H₅⁴⁺ as a regular pentagon: a lower bound from the local energy of a combination of Slater functions

An electron moves around these fixed nuclei, with positions (x, y, z) in bohr:
  1: charge 1 at (1.53, 0, 0)
  2: charge 1 at (0.47, 1.46, 0)
  3: charge 1 at (−1.24, 0.9, 0)
  4: charge 1 at (−1.24, −0.9, 0)
  5: charge 1 at (0.47, −1.46, 0)
E is the ground-state energy. In atomic units, without the constant repulsion between the nuclei, H = −∇²/2 + V, where V is the sum over the nuclei of −(charge)/(distance from the nucleus). Write Δ for ∇².
A variational calculation with many Gaussians gives E ≈ −2.6441 (computed). The task is to prove a lower bound without a basis set.

Terms that are alike share a coefficient, and are written as sums:
  Σ is over all the nuclei
  Σ_K is over the pairs (1, 2), (1, 5), (2, 3), (3, 4) and (4, 5), 1.8 apart
Inside a sum, a is the electron's distance from the first nucleus and b from the second. So |∇a| = 1 and Δa = 2/a, and c = ∇a·∇b is the cosine of the angle between the directions to the two nuclei. Also r² = x² + y² + z².

For a positive function P, which may have cusps but no kink across a surface, the local energy of φ = P is
  W = Hφ/φ = V − ΔP/(2P).
For any state ψ, integration by parts gives ⟨ψ|H − W|ψ⟩ = ∫|∇ψ − ψ∇φ/φ|²/2 ≥ 0, so E ≥ inf W (Barta's inequality). If P is a linear combination of fixed functions, W ≥ a given bound is one linear constraint on the coefficients for each point, so the best bound comes from linear programs, and needs no integrals. Only a few constraints are active. Adding a multiple of f to P changes W at the rate ((V − W)f − Δf/2)/P. The sum of these rates, weighted by the active constraints' Lagrange multipliers, is the rate at which the best bound starts to change, so it gives the coefficient's sign. The exception is an f that outgrows P far away, as a negative coefficient would then make P negative. Limits are for ε → 0⁺. Where W diverges, the constraint is that its leading coefficient is not negative, and the rates are those of that coefficient. The rates use the printed coefficients. Multipliers and optimized values are only computed. The multipliers add up to 1, apart from those where W diverges, and negligible ones are left out. “Proved” means that P > 0 and W ≥ the bound were verified for all configurations by interval arithmetic on boxes, with 1/r as a coordinate far away, and with each pole bounded through its coefficient. Proved bounds are rounded down, and the gaps and their percentages come from the bounds and E as printed.

Far away, W tends to −k²/2 if P falls off as exp(−kr), so the bound can only approach E if k ≤ √(−2E) ≈ 2.30. Start with equal orbitals on all the nuclei, P = Σ(exp(−2a)). At a nucleus, W has a pole with coefficient 2/P minus the charge. For one nucleus of each kind:
  nucleus 1: P ≈ 1.060, coefficient 0.887
No pole is negative, and E ≥ −3.96 is proved, which leaves a gap of 1.3 to the computed E. W is lowest at (0, 0, 0), 1.5 from nuclei 1, 2, 3, 4 and 5, which is constraint (1).

Each new term comes from a scan of simple ones, with exponents and constants sized from the variational calculation. Every candidate in turn is added, with all the coefficients roughly optimized, and is set aside if that fails or makes them very large. One of the rest is picked by how close its bound comes to the computed E, with a penalty for a long formula. The other candidates shown are sampled afterwards, favouring those that gain, but leaving out any that beat it or nearly tie. Pairs of the candidates shown are tried too, though some may be skipped. A pair is kept only if it looks clearly better than those tried that include the term picked and have no tiny coefficient. The search also tries dropping a term that it added earlier. These tries are reported only when they are adopted.

Round 1. About 35 candidates are tried for a term βf, including these:
  f = Σ_K((a + b) exp(−a − b)), Δf = Σ_K((2/a + 2/b − 8 − 2a/b − 2b/a + 2a + 2b − 4c + 2ac + 2bc) exp(−a − b)). It outgrows P far away, so β ≥ 0.
  f = Σ_K((a − b)² exp(−a − b)), Δf = Σ_K((4(a − b)/a − 2(a − b)²/a − 4(a − b)/b − 2(a − b)²/b + 4(1 − c) + 2(1 + c)(a − b)²) exp(−a − b)).
  f = Σ_K(exp(−2b)/(1 + a) + exp(−2a)/(1 + b)), Δf = Σ_K((−4/(a(1 + b)) + 4/(1 + b) − 2/(b(1 + b)²) + 4c/(1 + b)² + 2/(1 + b)³) exp(−2a) + (−4/(b(1 + a)) + 4/(1 + a) − 2/(a(1 + a)²) + 4c/(1 + a)² + 2/(1 + a)³) exp(−2b)).
  f = Σ_K(exp(−2a − b) + exp(−a − 2b)), Δf = Σ_K((−4/a − 2/b + 5 + 4c) exp(−2a − b) + (−2/a − 4/b + 5 + 4c) exp(−a − 2b)).
  f = Σ_K(exp(−2b)/(3 + a) + exp(−2a)/(3 + b)), Δf = Σ_K((−4/(a(3 + b)) + 4/(3 + b) − 2/(b(3 + b)²) + 4c/(3 + b)² + 2/(3 + b)³) exp(−2a) + (−4/(b(3 + a)) + 4/(3 + a) − 2/(a(3 + a)²) + 4c/(3 + a)² + 2/(3 + a)³) exp(−2b)).
With all the coefficients optimized again:
  f | rate at (1) | best β | bound
  Σ_K((a + b) exp(−a − b)) | 3.4 | 1.7 | −3.02
  Σ_K((a − b)² exp(−a − b)) | −1.4 | −0.60 | −3.12
  Σ_K(exp(−2b)/(1 + a) + exp(−2a)/(1 + b)) | −0.11 | −0.49 | −3.87
  Σ_K(exp(−2a − b) + exp(−a − 2b)) | −0.20 | −0.42 | −3.85
  Σ_K(exp(−2b)/(3 + a) + exp(−2a)/(3 + b)) | −0.018 | −1.3 | −3.90
Keep Σ_K((a + b) exp(−a − b)), so that P = Σ(exp(−2a)) + β Σ_K((a + b) exp(−a − b)).
With β = 1.7, E ≥ −3.03 is proved, which leaves a gap of 0.39.
At the optimum, the active constraints are:
  (1) (−1, 0.4, 0), 0.55 from nucleus 3: multiplier 0.74
  (2) (−1, 0, 0), 0.93 from nuclei 3 and 4: multiplier 0.26

Round 2. About 30 candidates are tried for a term γf, including these:
  f = Σ_K(exp(−0.4a − 1.6b) + exp(−1.6a − 0.4b)), Δf = Σ_K((−0.8/a − 3.2/b + 0.16(17 + 8c)) exp(−0.4a − 1.6b) + (−3.2/a − 0.8/b + 0.16(17 + 8c)) exp(−1.6a − 0.4b)).
  f = Σ_K((a − b)² exp(−a − b)).
  f = z² exp(−3√(5 + r²)), Δf = (2 + 9r²z²/(5 + r²) + 3r²z²/((5 + r²)√(5 + r²)) − 21z²/√(5 + r²)) exp(−3√(5 + r²)).
  f = Σ_K((a² − b²) exp(−3a) + (b² − a²) exp(−3b)), Δf = Σ_K((−18a + 6b²/a + 9a² − 9b² + 12bc) exp(−3a) + (6a²/b − 18b − 9a² + 12ac + 9b²) exp(−3b)).
  f = Σ(exp(−6a)), Δf = Σ((36 − 12/a) exp(−6a)).
  f = z² exp(−3√(1 + r²)), Δf = (2 + 9r²z²/(1 + r²) + 3r²z²/((1 + r²)√(1 + r²)) − 21z²/√(1 + r²)) exp(−3√(1 + r²)).
With all the coefficients optimized again:
  f | rates at (1), (2) | weighted sum | best γ | bound
  Σ_K(exp(−0.4a − 1.6b) + exp(−1.6a − 0.4b)) | 0.20, 0.073 | 0.17 | 0.22 | −3.01
  Σ_K((a − b)² exp(−a − b)) | −0.032, −0.41 | −0.13 | no gain (meaning under about 1% of what is left to gain)
  z² exp(−3√(5 + r²)) | −0.00036, −0.00043 | −0.00038 | −110 | −2.98
  Σ_K((a² − b²) exp(−3a) + (b² − a²) exp(−3b)) | 1.5, 1.3 | 1.4 | 0.014 | −3.01
  Σ(exp(−6a)) | −0.18, −0.060 | −0.15 | −0.034 | −3.02
  z² exp(−3√(1 + r²)) | −0.0075, −0.0096 | −0.0080 | −2.3 | −3.00
Keep z² exp(−3√(5 + r²)), so that P = Σ(exp(−2a)) + β Σ_K((a + b) exp(−a − b)) + γz² exp(−3√(5 + r²)).
With γ = −100 and β = 1.7, E ≥ −2.99 is proved, which leaves a gap of 0.35.

Round 3. About 30 candidates are tried for a term δf, including these:
  f = Σ_K((a − b)² exp(−a − b)).
  f = Σ_K(b exp(−2a) + a exp(−2b)), Δf = Σ_K((2/b − 4b/a + 4b − 4c) exp(−2a) + (2/a − 4a/b + 4a − 4c) exp(−2b)).
  f = Σ(a exp(−3a)), Δf = Σ((2/a − 12 + 9a) exp(−3a)).
  f = Σ_K(exp(−a − b)), Δf = Σ_K((−2/a − 2/b + 2 + 2c) exp(−a − b)).
  f = exp(−3√(5 + r²)), Δf = (9r²/(5 + r²) + 3r²/((5 + r²)√(5 + r²)) − 9/√(5 + r²)) exp(−3√(5 + r²)).
With all the coefficients optimized again:
  f | best δ | bound
  Σ_K((a − b)² exp(−a − b)) | −0.12 | −2.97
  Σ_K(b exp(−2a) + a exp(−2b)) | −0.11 | −2.92
  Σ(a exp(−3a)) | 0.16 | −2.97
  Σ_K(exp(−a − b)) | 0.58 | −2.95
  exp(−3√(5 + r²)) | 160 | −2.97
Some of their pairs, including the one that looked best, as δf + ηg:
  f | g | best δ, η | bound
  Σ_K(b exp(−2a) + a exp(−2b)) | Σ_K(exp(−a − b)) | −0.18, −0.45 | −2.89
  Σ(a exp(−3a)) | Σ_K(exp(−a − b)) | −2.5, 5.4 | −2.95
  Σ_K(b exp(−2a) + a exp(−2b)) | exp(−3√(5 + r²)) | −0.17, 160 | −2.79
  Σ_K(exp(−a − b)) | exp(−3√(5 + r²)) | 7.8, 1000 | −2.74
Keep Σ_K(exp(−a − b)) and exp(−3√(5 + r²)), so that P = Σ(exp(−2a)) + β Σ_K((a + b) exp(−a − b)) + γz² exp(−3√(5 + r²)) + δ Σ_K(exp(−a − b)) + η exp(−3√(5 + r²)).
With η = 1000, δ = 8, γ = 10 and β = 0.94, E ≥ −2.742 is proved, which leaves a gap of 0.098.
At the optimum, the active constraints are:
  (1) (−0.83, 0.61, 0.55), 0.74 from nucleus 3: multiplier 0.91
  (2) (−1.44, 1.05, 0), 0.25 from nucleus 3: multiplier 0.06
  (3) (0, 0, 2.1), 2.6 from nuclei 1, 2, 3, 4 and 5: multiplier 0.03

Round 4. So far k = 2. Try other values in P = Σ(exp(−ka)) + β Σ_K((a + b) exp(−0.5ka − 0.5kb)) + γz² exp(−3√(5 + r²)) + δ Σ_K(exp(−0.5ka − 0.5kb)) + η exp(−3√(5 + r²)), optimizing the coefficients for each:
  k = 1.6: −2.846
  k = 1.8: −2.751
  k = 2: −2.739
  k = 2.1: set aside (meaning that the optimization failed, or made a coefficient far larger)
  k = 2.2: set aside
So k stays at 2.

Round 5. About 25 candidates are tried for a term ζf, including these:
  f = Σ(a³ exp(−2a)), Δf = Σ((12a − 16a² + 4a³) exp(−2a)). It outgrows P far away, so ζ ≥ 0.
  f = Σ_K(ab exp(−1.5a − 1.5b)), Δf = Σ_K((2a/b + 2b/a − 6a − 6b + 2c + 4.5ab − 3ac − 3bc + 4.5abc) exp(−1.5a − 1.5b)).
  f = Σ(a² exp(−2a)), Δf = Σ((6 − 12a + 4a²) exp(−2a)). It outgrows P far away, so ζ ≥ 0.
  f = Σ(a² exp(−3a)), Δf = Σ((6 − 18a + 9a²) exp(−3a)).
  f = Σ_K((a + b)² exp(−a − b)), Δf = Σ_K((4(a + b)/a − 2(a + b)²/a + 4(a + b)/b − 2(a + b)²/b + 4(1 + c) − 8(1 + c)(a + b) + 2(1 + c)(a + b)²) exp(−a − b)). It outgrows P far away, so ζ ≥ 0.
  f = Σ(a exp(−6a)), Δf = Σ((2/a − 24 + 36a) exp(−6a)).
  f = exp(−2√(1 + r²)), Δf = (4r²/(1 + r²) + 2r²/((1 + r²)√(1 + r²)) − 6/√(1 + r²)) exp(−2√(1 + r²)).
With all the coefficients optimized again:
  f | rates at (1), (2), (3) | weighted sum | best ζ | bound
  Σ(a³ exp(−2a)) | −0.10, −0.53, 1.0 | −0.093 | no gain
  Σ_K(ab exp(−1.5a − 1.5b)) | 0.010, −0.077, −0.010 | 0.0042 | 1.7 | −2.734
  Σ(a² exp(−2a)) | −0.022, −0.50, 0.26 | −0.042 | no gain
  Σ(a² exp(−3a)) | 0.0158, −0.204, −0.0189 | 0.0016 | no gain
  Σ_K((a + b)² exp(−a − b)) | −0.081, −0.96, 1.2 | −0.095 | no gain
  Σ(a exp(−6a)) | −0.0123, 0.191, −0.0000569 | 0.00027 | no gain
  exp(−2√(1 + r²)) | −0.0028, −0.017, 0.0025 | −0.0035 | −3.3 | −2.730
Keep exp(−2√(1 + r²)), so that P = Σ(exp(−2a)) + β Σ_K((a + b) exp(−a − b)) + γz² exp(−3√(5 + r²)) + δ Σ_K(exp(−a − b)) + η exp(−3√(5 + r²)) + ζ exp(−2√(1 + r²)).
With ζ = −3, η = 1300, δ = 7.6, γ = 30 and β = 0.85, E ≥ −2.732 is proved, which leaves a gap of 0.088.
At the optimum, the active constraints are:
  (1) (−1, 0.7, 0.6), 0.68 from nucleus 3: multiplier 0.58
  (2) (−0.7, 0.5, 0), 0.67 from nucleus 3: multiplier 0.26
  (3) (−1.5, 1.1, 0), 0.33 from nucleus 3: multiplier 0.06
  (4) (0, 0, 2.4), 2.8 from nuclei 1, 2, 3, 4 and 5: multiplier 0.06
  (5) (0, 0, 0), 1.5 from nuclei 1, 2, 3, 4 and 5: multiplier 0.04

Round 6. About 25 candidates are tried for a term κf, including these:
  f = Σ_K(exp(−2a − b) + exp(−a − 2b)).
  f = Σ_K((a + b)² exp(−a − b)). It outgrows P far away, so κ ≥ 0.
  f = Σ_K((a − b) exp(−2a) + (b − a) exp(−2b)), Δf = Σ_K((2/a − 2/b − 8 + 4b/a + 4a − 4b + 4c) exp(−2a) + (−2/a + 2/b − 8 + 4a/b − 4a + 4b + 4c) exp(−2b)).
  f = Σ_K(ab exp(−a − b)), Δf = Σ_K((2a/b + 2b/a − 4a − 4b + 2c + 2ab − 2ac − 2bc + 2abc) exp(−a − b)). It outgrows P far away, so κ ≥ 0.
  f = Σ(a exp(−2a)), Δf = Σ((2/a − 8 + 4a) exp(−2a)).
  f = Σ(a exp(−3a)).
With all the coefficients optimized again:
  f | rates at (1), (2), (3), (4), (5) | weighted sum | best κ | bound
  Σ_K(exp(−2a − b) + exp(−a − 2b)) | −0.010, 0.0056, 0.020, −0.014, −0.045 | −0.0058 | −0.89 | −2.725
  Σ_K((a + b)² exp(−a − b)) | −0.093, −0.27, −0.60, 1.5, 0.023 | −0.069 | no gain
  Σ_K((a − b) exp(−2a) + (b − a) exp(−2b)) | 0.16, 0.32, −2.1, 0.047, 0.17 | 0.060 | 0.13 | −2.717
  Σ_K(ab exp(−a − b)) | −0.028, −0.052, −0.28, 0.38, 0.027 | −0.023 | no gain
  Σ(a exp(−2a)) | 0.031, −0.010, −0.13, 0.043, −0.033 | 0.0088 | no gain
  Σ(a exp(−3a)) | 0.034, 0.0089, 0.10, −0.015, −0.031 | 0.026 | 0.11 | −2.728
Keep Σ_K((a − b) exp(−2a) + (b − a) exp(−2b)), so that P = Σ(exp(−2a)) + β Σ_K((a + b) exp(−a − b)) + γz² exp(−3√(5 + r²)) + δ Σ_K(exp(−a − b)) + η exp(−3√(5 + r²)) + ζ exp(−2√(1 + r²)) + κ Σ_K((a − b) exp(−2a) + (b − a) exp(−2b)).
With κ = 0.13, ζ = −1.6, η = 520, δ = 1, γ = 30 and β = 0.1829, E ≥ −2.719 is proved, which leaves a gap of 0.075.
At the optimum, the active constraints are:
  (1) (−0.7, 0.5, 0), 0.67 from nucleus 3: multiplier 0.65
  (2) (−1.2, 0.9, 1.1), 1.1 from nucleus 3: multiplier 0.24
  (3) (0, 0, 3.1), 3.5 from nuclei 1, 2, 3, 4 and 5: multiplier 0.11
  (4) (1.53 + ε, 0, 0), on nucleus 1: the coefficient of 1/ε in W, multiplier 0.2

Round 7. About 20 candidates are tried for a term νf, including these:
  f = Σ(a² exp(−2a)). It outgrows P far away, so ν ≥ 0.
  f = Σ(a² exp(−3a)).
  f = Σ(exp(−3a)), Δf = Σ((9 − 6/a) exp(−3a)).
  f = z² exp(−3√(1 + r²)).
  f = Σ(a exp(−3a)).
With all the coefficients optimized again:
  f | rates at (1), (2), (3), (4) | weighted sum | best ν | bound
  Σ(a² exp(−2a)) | −0.25, 0.60, 2.0, −0.19 | 0.16 | 0.023 | −2.713
  Σ(a² exp(−3a)) | 0.013, 0.14, −0.073, −0.027 | 0.029 | no gain
  Σ(exp(−3a)) | −0.22, −0.20, −0.017, 1.7 | 0.15 | 0.033 | −2.713
  z² exp(−3√(1 + r²)) | −0.019, 0.0019, −0.0025, 0 | −0.012 | −3.0 | −2.689
  Σ(a exp(−3a)) | 0.032, −0.0032, −0.038, −0.86 | −0.16 | −0.019 | −2.714
Keep z² exp(−3√(1 + r²)), so that P = Σ(exp(−2a)) + β Σ_K((a + b) exp(−a − b)) + γz² exp(−3√(5 + r²)) + δ Σ_K(exp(−a − b)) + η exp(−3√(5 + r²)) + ζ exp(−2√(1 + r²)) + κ Σ_K((a − b) exp(−2a) + (b − a) exp(−2b)) + νz² exp(−3√(1 + r²)).
With ν = −3, κ = 0.129, ζ = −2.5, η = 580, δ = 0.44, γ = 34 and β = 0.236, E ≥ −2.69 is proved, which leaves a gap of 0.046.

In all, P = Σ(exp(−2a)) + 0.236 Σ_K((a + b) exp(−a − b)) + 34z² exp(−3√(5 + r²)) + 0.44 Σ_K(exp(−a − b)) + 580 exp(−3√(5 + r²)) − 2.5 exp(−2√(1 + r²)) + 0.129 Σ_K((a − b) exp(−2a) + (b − a) exp(−2b)) − 3z² exp(−3√(1 + r²))
gives E ≥ −2.69. The gap is 1.7% of the binding energy, −E.